Weighted cluster bounds for the attractive Hubbard model on the triangular lattice at n = 1

Spin-½ electrons move on an infinite two-dimensional lattice. The bond vectors, in the lattice basis, are (1,0), (0,1), (1,1). Each site has six bonds.

  H = −Σ_bonds t T_ij + Σ_sites U d_i,

with T_ij = Σ_σ (c†_iσ c_jσ + h.c.), n_i = n_i↑ + n_i↓ and d_i = n_i↑ n_i↓. Here t = 1 and U = −2. There is n = 1 electron per site, and e is the ground-state energy per site. How well do clusters of 2 to 8 sites, and stars, bound e from below?

Bounds are rounded outwards (lower ones down, upper ones up), and levels are rounded down unless marked “about”; a tiny safety margin can shift even round values. Unless stated otherwise, gaps and percentages come from the printed numbers.

Single bonds. Sharing each site's terms equally among its bonds writes H as a sum of two-site operators h.
  3 per cell: h = −T_12 − (1/3)(d_1 + d_2). Its covalent and even ionic singlets form [[0, −2], [−2, −1/3]]. With N = 0 to 4 electrons the lowest levels are 0, −1, −1/6 − (1/6)√145 ≥ −2.1736, −4/3 and −2/3.
A bond holds N = 2 on average, and that level lies on the levels' lower convex hull, so e ≥ 3 × [−2.1736] = −6.5208.

Stars. Give each site its own terms, with μ = −1, and half of each of its bonds. Its neighbours then enter through a single orbital 2, with hopping ½√(Σt²).
  Σt² = 6 × 1², so h = −√1.5 T_12 − 2 d_1 + n_1, with lowest levels 0, 0.5 − 0.5√7 ≥ −0.8229, −2, 0.5 − 0.5√7 ≥ −0.8229 and 0 for N = 0 to 4.
So e ≥ −2.0000 − 1 = −3.0000.

Upper bounds come from trial states. Uncorrelated sites, filled at random so as to minimize just the on-site terms, have energy −1. A BCS state (on-site pair amplitudes up to 0.12) gives e ≤ −2.4800. Separate strips holding 5/6 of the bonds, in matrix-product states of bond dimension 50, give e ≤ −2.2261. A gap is the distance from a lower bound to −2.4800, relative to the energy −1 + 2.4800 = 1.4800 gained over the uncorrelated sites.

Anderson's clusters. Averaging a ground state over the lattice's symmetries keeps its energy and gives equivalent terms equal means. So if a cluster operator h has the same total coefficient, for each type of term, as one cell of H − μ Σ n_i, then e − μ = ⟨h⟩, which is at least the lowest level λ of h over all sectors of particle number and Sᶻ. Each bound has its own best μ, and a cluster's means refer to a mixture of the lowest states of h with the right density. The table gives the lower bound on e when each total is shared equally, and when the shares are optimized. Sites are named by position, so 10 is the site at (1,0).
row | sites | shape | bonds | largest sector | equal weights | optimized | gap | seconds
(a) | 00 01 11 | triangle | 3 | 9 | −3.6832 | −3.6832 | 81% | <0.1
(b) | 00 01 10 11 | two triangles | 5 | 36 | −3.6728 | −3.3169 | 57% | <0.1
(c) | 00 01 02 11 12 | three triangles | 7 | 100 | −3.4190 | −3.2424 | 52% | 0.2
(d) | 00 01 02 11 12 22 | four triangles | 9 | 400 | −3.5244 | −3.2188 | 50% | 0.3
(e) | 00 01 10 11 12 21 | four triangles | 9 | 400 | −3.4443 | −3.2164 | 50% | 0.7
(f) | 00 01 10 11 12 21 22 | six triangles | 12 | 1225 | −3.1553 | −3.0001 | 35% | 2
(g) | 00 01 02 10 11 12 21 22 | seven triangles | 14 | 4900 | −3.1777 | −2.9479 | 32% | 11
With equal weights (d), (e) and (g) each lose to some smaller cluster. Optimized, (f) with 7 sites beats every equal-weight row.

Number the sites as listed, from 1. Row (b) has bonds 12 13 14 24 34. Its optimized weights, at μ = 0.14, round to
  h = −2.35(T_12 + T_13 + T_24 + T_34)/4 − 0.65 T_14 − 1.71(d_1 + d_4)/2 − 0.29(d_2 + d_3)/2 − 0.25(n_1 + n_4)/2 + 0.11(n_2 + n_3)/2.
With 0, 1, 2, … electrons the lowest levels are about 0.00, −1.61, −3.449, −3.415, −3.457, −3.410, −3.447, −2.82, −2.28. The proved minimum gives e ≥ −3.4569 + 0.14 = −3.3169.

Row (d) has bonds 12 14 23 24 25 35 45 46 56. Its optimized weights, at μ = 0, round to
  h = −1.21(T_12 + T_14 + T_23 + T_35 + T_46 + T_56)/6 − 1.79(T_24 + T_25 + T_45)/3 − 0.28(d_1 + d_3 + d_6)/3 − 1.72(d_2 + d_4 + d_5)/3 + 0.21(n_1 + n_3 + n_6)/3 − 0.21(n_2 + n_4 + n_5)/3.
The levels are about 0.00, −1.38, −2.94, −2.98, −3.08, −3.12, −3.219, −3.10, −3.01, −2.67, −2.51, −2.17, −2.00. The proved minimum gives e ≥ −3.2188.

Row (e) has bonds 12 13 14 24 25 34 36 45 46. Its optimized weights, at μ = 0.04, round to
  h = −0.62(T_12 + T_13)/2 − 0.6 T_14 − 0.88(T_24 + T_34)/2 − 0.32(T_25 + T_36)/2 − 0.58(T_45 + T_46)/2 − 0.38 d_1 − 0.57(d_2 + d_3)/2 − 0.9 d_4 − 0.15(d_5 + d_6)/2 + 0.02 n_1 − 0.07(n_2 + n_3)/2 − 0.03 n_4 + 0.04(n_5 + n_6)/2.
The levels are about 0.00, −1.23, −2.67, −2.86, −3.14, −3.17, −3.256, −3.17, −3.13, −2.86, −2.71, −2.32, −2.08. The proved minimum gives e ≥ −3.2564 + 0.04 = −3.2164.

Row (f) has bonds 12 13 14 24 25 34 36 45 46 47 57 67. In its certificate, at μ = −1, h is the sum over rows of the coefficient times the average of the operators.
operators | equal share | mean at equal shares (uncertified) | optimized coefficient, rounded
T_ij, total −3:
  T_12, T_13, T_25, T_36, T_57, T_67 | 1/2 | 0.96 | 0
  T_14, T_24, T_34, T_45, T_46, T_47 | 1/2 | 0.74 | −3
d_i, total −2:
  d_1, d_2, d_3, d_5, d_6, d_7 | 6/7 | 0.34 | 0
  d_4 | 1/7 | 0.10 | −2
n_i, total 1:
  n_1, n_2, n_3, n_5, n_6, n_7 | 6/7 | 1.07 | 0
  n_4 | 1/7 | 0.59 | 1
The levels are about 0.00, −0.82, −2.000, −2.000, −2.000, −2.000, −2.000, −2.000, −2.000, −2.000, −2.000, −2.000, −2.000, −0.82, 0.00. The proved minimum gives e ≥ −2.0001 − 1 = −3.0001. Equal weights let ⟨n_1⟩ exceed ⟨n_4⟩ by 0.48, and the optimum brings both to about 1.00.

Reweighting (f) gains 0.1552, or 23% of its gap at equal weights. By the unrounded bounds of separate runs, reweighting only T_ij gives 56% of that gain, only n_i gives 44% and only d_i gives 39%. Reweighting all but T_ij gives 44%, all but n_i gives 84% and all but d_i gives 70%.

The gap 0.5201 of (f) splits among the terms of H by the difference of their uncertified means:
term | coefficient per site | mean in the bound | in the best trial state | part of the gap
T_ij | −3 | 0.8000 | 0.6511 | 0.447
d_i | −2 | 0.3000 | 0.2634 | 0.073

Result: −2.9479 ≤ e ≤ −2.4800, a gap of 32%. The lower bound comes from row (g), by a separate certificate that is not shown.